An electron in a layer with a Coulomb-like wall potential, an electric field and a magnetic field: Temple and Lehmann bounds

In effective atomic units, H = −½ d²/dz² − 1/z + 20z + 8(z − 0.5)² acts in the 1D continuum region 0 < z < 1, with ψ = 0 on both walls. The electric force is 20, towards the left wall. A magnetic field B = 4 lies in the plane of the walls, and the momentum along them centres its parabola at z = 0.5. Enclose E, the second level.

Bounds, including intermediate ones, are rounded outwards (lower ones down, upper ones up). Gaps and percentages come from the printed numbers.

If E < ρ ≤ E₃, the third level, then (H − E)(H − ρ) ≥ 0. That gives Temple's E ≥ ⟨H⟩ − variance/(ρ − ⟨H⟩) whenever ⟨H⟩ < ρ. The terms 2 + 12z + 8z² are at least 2. Removing the wall at z = 1 lowers every level, to the Coulomb level n = 3, so E₃ ≥ −1²/(2·3²) + 2 ≥ 1.944. A share 0.11 of the kinetic energy holds −1/z above its level n = 1, −0.5/0.11. The other 0.89 sees the empty cavity, whose third level exceeds 44.41, so E₃ ≥ 0.89·44.41 − 0.5/0.11 + 2 ≥ 36.97. The tangent 1/z ≤ (3/32)/z² + 8/3 turns the empty cavity's Bessel order 1/2 into 1/4. That function's third positive zero exceeds 9.042, so E₃ ≥ 9.042²/2 − 8/3 + 2 ≥ 40.21. Rounding down, take ρ = 40.

Put z = x and write ψ = f(x). On 0 < x < 1,
  Hf = [−x f″ − (2 − 4x − 24x² − 16x³)f]/(2x).
The measure is dx, and f needs f(0) = 0 and f(1) = 0. The first four basis functions are
  f₁ = x − x²,  Hf₁ = 3x + 10x² − 4x³ − 8x⁴
  f₂ = x² − x³,  Hf₂ = −1 + 2x + 3x² + 10x³ − 4x⁴ − 8x⁵
  f₃ = x³ − x⁴,  Hf₃ = −3x + 5x² + 3x³ + 10x⁴ − 4x⁵ − 8x⁶
  f₄ = x⁴ − x⁵,  Hf₄ = −6x² + 9x³ + 3x⁴ + 10x⁵ − 4x⁶ − 8x⁷
i, j | ⟨fᵢ, fⱼ⟩ | ⟨fᵢ, Hfⱼ⟩ | ⟨Hfᵢ, Hfⱼ⟩
1, 1 | 1/30 | 179/420 | 2018/315
1, 2 | 1/60 | 103/420 | 5849/1260
2, 2 | 1/105 | 31/180 | 4894/1155
1, 3 | 1/105 | 7/45 | 16067/4620
2, 3 | 1/168 | 11/90 | 12262/3465
3, 3 | 1/252 | 523/5544 | 21371/6435
1, 4 | 1/168 | 19/180 | 3763/1386
2, 4 | 1/252 | 2483/27720 | 25873/8580
3, 4 | 1/360 | 1021/13860 | 221293/72072
4, 4 | 1/495 | 2423/40040 | 25951/8580

The 2×2 secular equation 21ε² − 860ε + 7016 = 0 has roots 11.247 and 29.706 (rounded up), so E ≤ 29.706. Lehmann's vector, which maximizes the Temple bound, is near
  f = f₁ − 3f₂ = x − 4x² + 3x³,
  Hf = 3 − 3x + x² − 34x³ + 4x⁴ + 24x⁵,
with ⟨H⟩ = 53/2 ≈ 26.5 and variance 173.9. Subtracting 173.9/13.5 ≈ 12.9 gives E ≥ 13.6.
The 3×3 secular equation 198ε³ − 19455ε² + 521760ε − 3686752 = 0 has roots 11.234, 28.160 and 58.866 (rounded up), so E ≤ 28.160. Lehmann's vector is near
  f = f₁ − 3f₂ + f₃ = x − 4x² + 4x³ − x⁴,
  Hf = 3 − 6x + 6x² − 31x³ + 14x⁴ + 20x⁵ − 8x⁶,
with ⟨H⟩ = 4903/176 ≈ 27.9 and variance 126.8. Subtracting 126.8/12.1 ≈ 10.5 gives E ≥ 17.4.
The 4×4 secular equation ε⁴ − 202.6294ε³ + 12752.68ε² − 286770.1ε + 1.880757e6 ≈ 0 has roots 11.196, 27.588, 56.982 and 106.87 (rounded up), so E ≤ 27.588. Lehmann's vector is near
  f = f₁ − 8f₃ + 6f₄ = x − x² − 8x³ + 14x⁴ − 6x⁵,
  Hf = 27x − 66x² + 26x³ − 70x⁴ + 92x⁵ + 40x⁶ − 48x⁷,
with ⟨H⟩ = 62729/2236 ≈ 28.05 and variance 19.87. Subtracting 19.87/11.95 ≈ 1.66 gives E ≥ 26.39.

More polynomials close the gap, which is given relative to Δ = E₃ − E ≈ 24.3:
functions | Ritz upper | Temple with Ritz's vector | Lehmann lower | gap/Δ | seconds
2 | 30 | 12 | 13 | 0.70 | 0.003
3 | 29 | 16 | 18 | 0.45 | 0.003
4 | 27.6 | 24.1 | 26.5 | 0.045 | 0.004
5 | 27.415 | 27.259 | 27.357 | 0.0024 | 0.007
7 | 27.41226 | 27.40993 | 27.41143 | 3.4e-5 | 0.01
9 | 27.412228 | 27.412184 | 27.412213 | 6.2e-7 | 0.02
12 | 27.412227133482 | 27.412227133122 | 27.412227133389 | 3.8e-12 | 0.03

The lower bound that each floor gives, with four functions (the last is min Hψ/ψ for a polynomial with two nodes):
floor | ρ | Lehmann
free atom | 1.944 | no bound
shared kinetic energy | 36.97 | 25.99
inverse-square tangent | 40.21 | 26.52
local energy | 51.7 | 27.29
At ρ = 40, raising the lower bound from 26.5 to 27.412227133389 closes 83% of the 4-function gap.

Local-energy bounds on the same level as the outer wall moves:
outer wall's z | lower | upper
0.7 | 43.313 | 43.314
0.9 | 30.529 | 30.530
1 | 27.412 | 27.413
1.3 | 23.699 | 23.700